Chiral 4-state clock chain, with J₁, J₂, J₃ and D₂

An infinite chain has angles φ that are multiples of 90°. The energy is the sum over i of w = J₁·cos(φᵢ − φᵢ₋₁) + J₂·cos(φᵢ − φᵢ₋₂) + J₃·cos(φᵢ − φᵢ₋₃) + D₂·cos(φᵢ − φᵢ₋₂ − 90°). Bound the least energy per site, E₀, over all sequences, for (J₁, J₂, J₃, D₂) = (1, 1, −1, −1), (−1, 1, 1, 2) and (2, −4, −4, 3).

Only the turns φᵢ − φᵢ₋₁ matter. Write each as a digit, in units of 90°. A sequence is a walk v → v′ on 16 states, the last two symbols, and w(x) is the cost of appending x. For any function u, u(v′) − u(v) telescopes, so E₀ ≥ min [w + u(v′) − u(v)] over all steps. Any cycle's mean cost is an upper bound, and the best u reaches the minimum mean cycle.

For (1, 1, −1, −1), no step is cheaper than appending 2 to 20, so E₀ ≥ −1 − 1 − 1 = −3. Let fₖ(v) = min [w + fₖ₋₁(v′)], with f₀ = 0, be the least cost of k steps from v.

v | w(0) | w(1) | w(2) | w(3) | f₁ | f₂ | f₃ | f₄
00 | 1 | −1 | −1 | 1 | −1 | −2 | −4 | −7
01 | 0 | 0 | 0 | 0 | 0 | −2 | −4 | −6
02 | 1 | 1 | −1 | −1 | −1 | −3 | −6 | −8
03 | 2 | 0 | −2 | 0 | −2 | −4 | −6 | −9
10 | 2 | 0 | −2 | 0 | −2 | −3 | −5 | −8
11 | 1 | −1 | −1 | 1 | −1 | −2 | −4 | −6
12 | 0 | 0 | 0 | 0 | 0 | −3 | −5 | −7
13 | 1 | 1 | −1 | −1 | −1 | −4 | −6 | −8
20 | 3 | −1 | −3 | 1 | −3 | −4 | −6 | −9
21 | 0 | −2 | 0 | 2 | −2 | −3 | −4 | −6
22 | −1 | 1 | 1 | −1 | −1 | −4 | −6 | −8
23 | 2 | 2 | −2 | −2 | −2 | −5 | −7 | −9
30 | 2 | −2 | −2 | 2 | −2 | −3 | −5 | −8
31 | −1 | −1 | 1 | 1 | −1 | −3 | −4 | −6
32 | 0 | 2 | 0 | −2 | −2 | −4 | −7 | −9
33 | 3 | 1 | −3 | −1 | −3 | −5 | −7 | −10

Cutting the walk into free pieces of k steps gives E₀ ≥ min fₖ/k = −3, −5/2, −7/3, −5/2. Karp's algorithm finds the cycle (233), which gives E₀ ≤ −7/3, leaving gaps of 15%, 3.8%, 0, 3.8%. Gaps are relative to the full range of the energy per site, from the minimum to the maximum mean cycle, 13/3. Take u = min [fₖ + (7/3)k] over k = 0 to 4. Then no excess Δ = w + u(v′) − u(v) + 7/3 is negative:

v | u | Δ(0) | Δ(1) | Δ(2) | Δ(3)
00 | 0 | 10/3 | 4/3 | 4/3 | 10/3
01 | 0 | 7/3 | 7/3 | 7/3 | 7/3
02 | 0 | 8/3 | 10/3 | 4/3 | 1
03 | 0 | 13/3 | 7/3 | 1/3 | 5/3
10 | 0 | 13/3 | 7/3 | 1/3 | 7/3
11 | 0 | 10/3 | 4/3 | 4/3 | 10/3
12 | 0 | 5/3 | 7/3 | 7/3 | 2
13 | 0 | 10/3 | 10/3 | 4/3 | 2/3
20 | −2/3 | 6 | 2 | 0 | 4
21 | 0 | 7/3 | 1/3 | 7/3 | 13/3
22 | 0 | 2/3 | 10/3 | 10/3 | 1
23 | −1/3 | 14/3 | 14/3 | 2/3 | 0
30 | 0 | 13/3 | 1/3 | 1/3 | 13/3
31 | 0 | 4/3 | 4/3 | 10/3 | 10/3
32 | 0 | 5/3 | 13/3 | 7/3 | 0
33 | −2/3 | 6 | 4 | 0 | 4/3

Δ vanishes along 33 → 32 → 23 → 33, which repeats (233), so E₀ = (3J₃ + 2D₂ − J₁ − J₂)/3 = −7/3. No other cycle ties. A cheapest fault, …(233) 23233 (233)…, pays 2/3 on 23 → 32. Now vary D₂ alone. As E₀ is concave, certificates at the crossings and limits (not shown) prove the whole table.

a ground state | E₀ | range
(23) | D₂ − 1 | D₂ ≤ −2
(233) | (2D₂ − 5)/3 | −2 ≤ D₂ ≤ 0
(112) | (−5 − 2D₂)/3 | 0 ≤ D₂ ≤ 2
(12) | −1 − D₂ | D₂ ≥ 2

For (−1, 1, 1, 2), no step is cheaper than appending 0 to 33, so E₀ ≥ −1 − 1 − 2 = −4.

v | w(0) | w(1) | w(2) | w(3) | f₁ | f₂ | f₃ | f₄
00 | 1 | 2 | −1 | −2 | −2 | −5 | −8 | −11
01 | 1 | −2 | −1 | 2 | −2 | −3 | −5 | −8
02 | −3 | −2 | 3 | 2 | −3 | −5 | −8 | −11
03 | −3 | 2 | 3 | −2 | −3 | −6 | −9 | −12
10 | 0 | 1 | 0 | −1 | −1 | −4 | −7 | −10
11 | 0 | −1 | 0 | 1 | −1 | −2 | −4 | −7
12 | −2 | −1 | 2 | 1 | −2 | −4 | −7 | −10
13 | −2 | 1 | 2 | −1 | −2 | −5 | −8 | −11
20 | −1 | 2 | 1 | −2 | −2 | −5 | −8 | −11
21 | 1 | 0 | −1 | 0 | −1 | −3 | −5 | −8
22 | −1 | −2 | 1 | 2 | −2 | −3 | −6 | −9
23 | −3 | 0 | 3 | 0 | −3 | −6 | −9 | −12
30 | 0 | 3 | 0 | −3 | −3 | −6 | −9 | −12
31 | 2 | −1 | −2 | 1 | −2 | −4 | −6 | −9
32 | −2 | −3 | 2 | 3 | −3 | −4 | −7 | −10
33 | −4 | 1 | 4 | −1 | −4 | −7 | −10 | −13

So E₀ ≥ min fₖ/k = −4, −7/2, −10/3, −13/4. Karp's algorithm finds the cycle (03), which gives E₀ ≤ −3, leaving gaps of 17%, 8.3%, 5.6%, 4.2%. Gaps are relative to the full range, 6. Take u = min [fₖ + 3k] over k = 0 to 4. Then no excess Δ = w + u(v′) − u(v) + 3 is negative:

v | u | Δ(0) | Δ(1) | Δ(2) | Δ(3)
00 | 0 | 4 | 5 | 2 | 1
01 | 0 | 4 | 1 | 2 | 5
02 | 0 | 0 | 1 | 6 | 5
03 | 0 | 0 | 5 | 6 | 0
10 | 0 | 3 | 4 | 3 | 2
11 | 0 | 3 | 2 | 3 | 4
12 | 0 | 1 | 2 | 5 | 4
13 | 0 | 1 | 4 | 5 | 1
20 | 0 | 2 | 5 | 4 | 1
21 | 0 | 4 | 3 | 2 | 3
22 | 0 | 2 | 1 | 4 | 5
23 | 0 | 0 | 3 | 6 | 2
30 | 0 | 3 | 6 | 3 | 0
31 | 0 | 5 | 2 | 1 | 4
32 | 0 | 1 | 0 | 5 | 6
33 | −1 | 0 | 5 | 8 | 2

Δ vanishes along 03 → 30 → 03, which repeats (03), so E₀ = (J₁ − J₃ − 2D₂)/2 = −3. Other cycles, such as (033), have no excess either. In all, 4 steps on 3 states lie on such cycles. The largest eigenvalue of their adjacency matrix is the root 1.3247 of x³ − x − 1, whose logarithm, 0.281, is the residual entropy per site. Now vary J₂ alone.

a ground state | E₀ | range
(0) | J₂ | J₂ ≤ −3
(03) | −3 | −3 ≤ J₂ ≤ 1
(033) | (−8 − J₂)/3 | 1 ≤ J₂ ≤ 4
(1) | −J₂ | J₂ ≥ 4

For (2, −4, −4, 3), no step is cheaper than appending 2 to 02, so E₀ ≥ −2 − 4 − 4 = −10.

v | w(0) | w(1) | w(2) | w(3) | f₁ | f₂ | f₃ | f₄
00 | −6 | 3 | 6 | −3 | −6 | −12 | −18 | −24
01 | 5 | 8 | −5 | −8 | −8 | −13 | −17 | −24
02 | 10 | −3 | −10 | 3 | −10 | −13 | −18 | −25
03 | −1 | −8 | 1 | 8 | −8 | −12 | −17 | −22
10 | −2 | 7 | 2 | −7 | −7 | −15 | −19 | −24
11 | 9 | 4 | −9 | −4 | −9 | −16 | −21 | −28
12 | 6 | −7 | −6 | 7 | −7 | −12 | −19 | −24
13 | −5 | −4 | 5 | 4 | −5 | −8 | −14 | −19
20 | 2 | 3 | −2 | −3 | −3 | −12 | −15 | −20
21 | 5 | 0 | −5 | 0 | −5 | −12 | −17 | −24
22 | 2 | −3 | −2 | 3 | −3 | −8 | −15 | −20
23 | −1 | 0 | 1 | 0 | −1 | −5 | −10 | −15
30 | −2 | −1 | 2 | 1 | −2 | −9 | −14 | −20
31 | 1 | 4 | −1 | −4 | −4 | −9 | −14 | −20
32 | 6 | 1 | −6 | −1 | −6 | −9 | −14 | −21
33 | 3 | −4 | −3 | 4 | −4 | −9 | −13 | −18

So E₀ ≥ min fₖ/k = −10, −8, −7, −7. Karp's algorithm finds the cycle (0), which gives E₀ ≤ −6, leaving gaps of 29%, 14%, 7.1%, 7.1%. Gaps are relative to the full range, 14. Take u = min [fₖ + 6k] over k = 0 to 4. Then no excess Δ = w + u(v′) − u(v) + 6 is negative:

v | u | Δ(0) | Δ(1) | Δ(2) | Δ(3)
00 | 0 | 0 | 7 | 8 | 1
01 | −2 | 10 | 12 | 2 | 0
02 | −4 | 20 | 7 | 0 | 13
03 | −2 | 7 | 0 | 9 | 16
10 | −3 | 7 | 14 | 7 | 0
11 | −4 | 16 | 10 | 0 | 6
12 | −1 | 13 | 0 | 1 | 14
13 | 0 | 1 | 2 | 11 | 10
20 | 0 | 8 | 7 | 0 | 1
21 | 0 | 8 | 2 | 0 | 6
22 | 0 | 8 | 3 | 4 | 9
23 | 0 | 5 | 6 | 7 | 6
30 | 0 | 4 | 3 | 4 | 5
31 | 0 | 4 | 6 | 4 | 2
32 | 0 | 12 | 7 | 0 | 5
33 | 0 | 9 | 2 | 3 | 10

Δ vanishes along 00 → 00, which repeats (0), so E₀ = J₁ + J₂ + J₃ = −6. The only other such cycle, (12), shares no state with it, so there is no residual entropy. Now vary J₂ alone.

a ground state | E₀ | range
(0) | J₂ − 2 | J₂ ≤ −4
(12) | −6 | −4 ≤ J₂ ≤ −2
(112) | (−20 − J₂)/3 | −2 ≤ J₂ ≤ 10
(1) | −J₂ | J₂ ≥ 10